A donor in a parabolic dot and a magnetic field

The confinement has ω_x = 0.25, ω_y = 0.25 and ω_z = 0.25, and B = 3 lies along z. In effective atomic units and without spin, H = ½(p + A)² + 0.03125x² + 0.03125y² + 0.03125z² − 1/r, with A = (−1.5y, 1.5x, 0). Enclose E, the lowest level with L_z = m = −2 and even parity under z → −z, in the 3D continuum.

Bounds, including intermediate ones, are rounded outwards (lower ones down, upper ones up), and each ε up to which W ≥ 0 is proved is rounded down. Gaps and percentages come from the printed numbers.

In this sector H = H₀ − 1/r with H₀ = ½p² + (37/32)ρ² + 0.03125z² − 3, where ρ² = x² + y². Its transverse frequency is 1.5207. Its spectrum in the sector starts at E₀ = 3·1.5207 + 0.5·0.25 − 3 ≈ 1.687.

Dropping the harmonic terms leaves the Coulomb level n = 3, so E ≥ −1/18 − 3. By the diamagnetic inequality, 0.275(p + A)² − 1/r ≥ −0.5/0.55. The rest of H is at least 0.8204, so E ≥ −0.0887. The tangent (37/32)ρ² ≥ 2.9633 − 1.89875/ρ² turns |m| = 2 into 0.45 and n into 1.45, so dropping the well in z, E ≥ −0.2746. Giving 0.07p² to the attraction puts its level n = 3 at −(1/18)/0.14. Then H₀ − 0.07p² starts at 4.6871·√0.86 − 3 ≥ 1.3466. Together, E ≥ 0.9497. From above, the trial function r² e^(−λr) with nℓ = 3d has ⟨H⟩ = 0.5λ² − (1/3)λ − 3 + 13.9375/λ², and λ = 2.4 gives E ≤ 1.4998.

To prove E ≥ ε, show that H − ε has no negative eigenvalue. For a share t of the kinetic energy, write H − ε = [t(p² + λ²)/2 − 1/r] + W. The bracket is diagonal in the Sturmians, which are Coulomb functions with the common exponent λ and ⟨1/r⟩ = 1. Its entries are tλn − 1, with n = radial nodes + ℓ + 1, so only the first few are negative. If W ≥ 0, then W ≥ WP(PWP)⁻¹PW for any projector P (Aronszajn), and with P on a few Sturmians that leaves a finite matrix. For one function φ, with w = ⟨s, Wφ⟩ on each Sturmian s, the determinant changes sign, so that one negative eigenvalue is lifted, if ⟨φ, Wφ⟩ + Σw²/(tλn − 1) < 0. Sturmians left out of a table have w = 0.

Take t = 0.125, λ = 2.5 and ε = 0.993. Then H₀ − 0.0625p² starts at 4.6871·√0.875 − 3 ≥ 1.3843. That is at least ε + tλ²/2 = 1.383625, so W ≥ 0. For the single Sturmian φ with nℓ = 3d,
  Wφ = [6.5625/r − 7.118 + (37/32)ρ² + 0.03125z²]φ.
The table has each operator's element between s and φ at λ = 1. By scaling, w is their sum with the weights −7.118/2.5 = −2.8472, 1.15625/2.5³ = 0.074 and 0.03125/2.5³ = 0.002, plus 6.5625 for s = φ.
s (nℓ) | overlap | ρ² | z² | w | tλn − 1 | w²/(tλn − 1)
3d | 3 | 36 | 6 | 0.6969 | −0.0625 | −7.771
4d | −√6/2 | −18√6 | −3√6 | 0.2097 | 0.25 | 0.1759
5d | 0 | 36√21/7 | 6√21/7 | 1.752 | 0.5625 | 5.457
5g | 0 | −30√7/7 | 30√7/7 | −0.8164 | 0.5625 | 1.185
6d | 0 | −9√14/7 | −3√14/14 | −0.3576 | 0.875 | 0.1461
6g | 0 | 3√70/7 | −3√70/7 | 0.2582 | 0.875 | 0.07619
The last column and ⟨φ, Wφ⟩ = 0.6969 add up to −0.034 < 0. That lifts the bracket's only negative entry, so E ≥ 0.993.

Now P takes all Sturmians with n ≤ N. The upper bound is Rayleigh–Ritz's in the same shells, with its own λ, and both are checked in interval arithmetic.
N | functions | λ | t | lower | upper | gap/binding | seconds, given λ
3 | 1 | 2.6 | 0.119 | 0.995 | 1.50 | 0.78 | 0.01
4 | 2 | 3.5 | 0.08 | 1.005 | 1.31 | 0.47 | 0.01
5 | 4 | 2.8 | 0.1052 | 1.019 | 1.124 | 0.16 | 0.01
7 | 9 | 4 | 0.063 | 1.0322 | 1.058 | 0.040 | 0.01
9 | 16 | 4 | 0.0625 | 1.0382 | 1.0442 | 0.0093 | 0.01
12 | 30 | 4 | 0.06232 | 1.04007 | 1.04089 | 0.0013 | 0.02
16 | 56 | 4 | 0.0623 | 1.040239 | 1.040286 | 7.3e-5 | 0.04
22 | 110 | 5 | 0.04349 | 1.0402527 | 1.04025517 | 3.8e-6 | 0.06
30 | 210 | 5 | 0.043 | 1.0402548889 | 1.0402548962 | 1.1e-8 | 0.07
With E₀ ≈ 1.68707189772, the binding energy obeys 0.6468170015 ≤ E₀ − E ≤ 0.6468170089, and relative gaps use its lower end. The earlier lower bounds fall short of the best upper one by 633% (free atom), 175% (diamagnetic inequality), 203% (tangent), 14% (shared kinetic energy) and 7.3% (one-function projection). For a host like GaAs (mass 0.067, permittivity 12.5) the energy unit is 11.7 meV, so this level lies about 7.57 meV below E₀ at 20.3 T.

Keeping only the lowest angular momenta, at N = 16 and the same λ, with t searched afresh:
max ℓ | its weight in ψ at N = 30 (uncertified) | lower | upper
2 | 0.8642 | 1.016 | 1.21
4 | 0.1131 | 1.0351 | 1.080
6 | 0.0188 | 1.0391 | 1.0502
8 | 0.0032 | 1.03999 | 1.0428
10 | 5.6e-4 | 1.040196 | 1.04085

At N = 16 and λ = 4, a small t leaves more Sturmians with tλn < 1, and a large t makes W ≥ 0 fail sooner:
t | 1/(tλ) | W ≥ 0 is proved up to ε = | lower
0.006 | 41.7 | 1.6249 | none found
0.02 | 12.5 | 1.4799 | 1.0368
0.03 | 8.33 | 1.3762 | 1.03927
0.0623 | 4.01 | 1.0403 | 1.040239
0.12 | 2.08 | 0.4368 | 0.436

The best Ritz function's moments (uncertified), with the first trial's in brackets, are ⟨1/r⟩ ≈ 0.684 (0.800), ⟨ρ²⟩ ≈ 1.87 (2.08) and ⟨z²⟩ ≈ 1.07 (0.347).

Other levels, bounded the same way:
sector | level | lower | upper | level − E ≥ | ≤
m = 0, even in z | 1 | 0.36615 | 0.36618 | −0.67411 | −0.67407
m = 0, odd in z | 1 | 1.33365 | 1.33366 | 0.29339 | 0.29341
m = −1, even in z | 1 | 0.86334 | 0.86335 | −0.17692 | −0.17690

Varying B:
B | E₀ | binding at least | at most
1.05 | 0.8195 | 0.44525 | 0.44528
2.1 | 1.263 | 0.56700 | 0.56701
3 | 1.687 | 0.64681 | 0.64682
4.2 | 2.269 | 0.73313 | 0.73315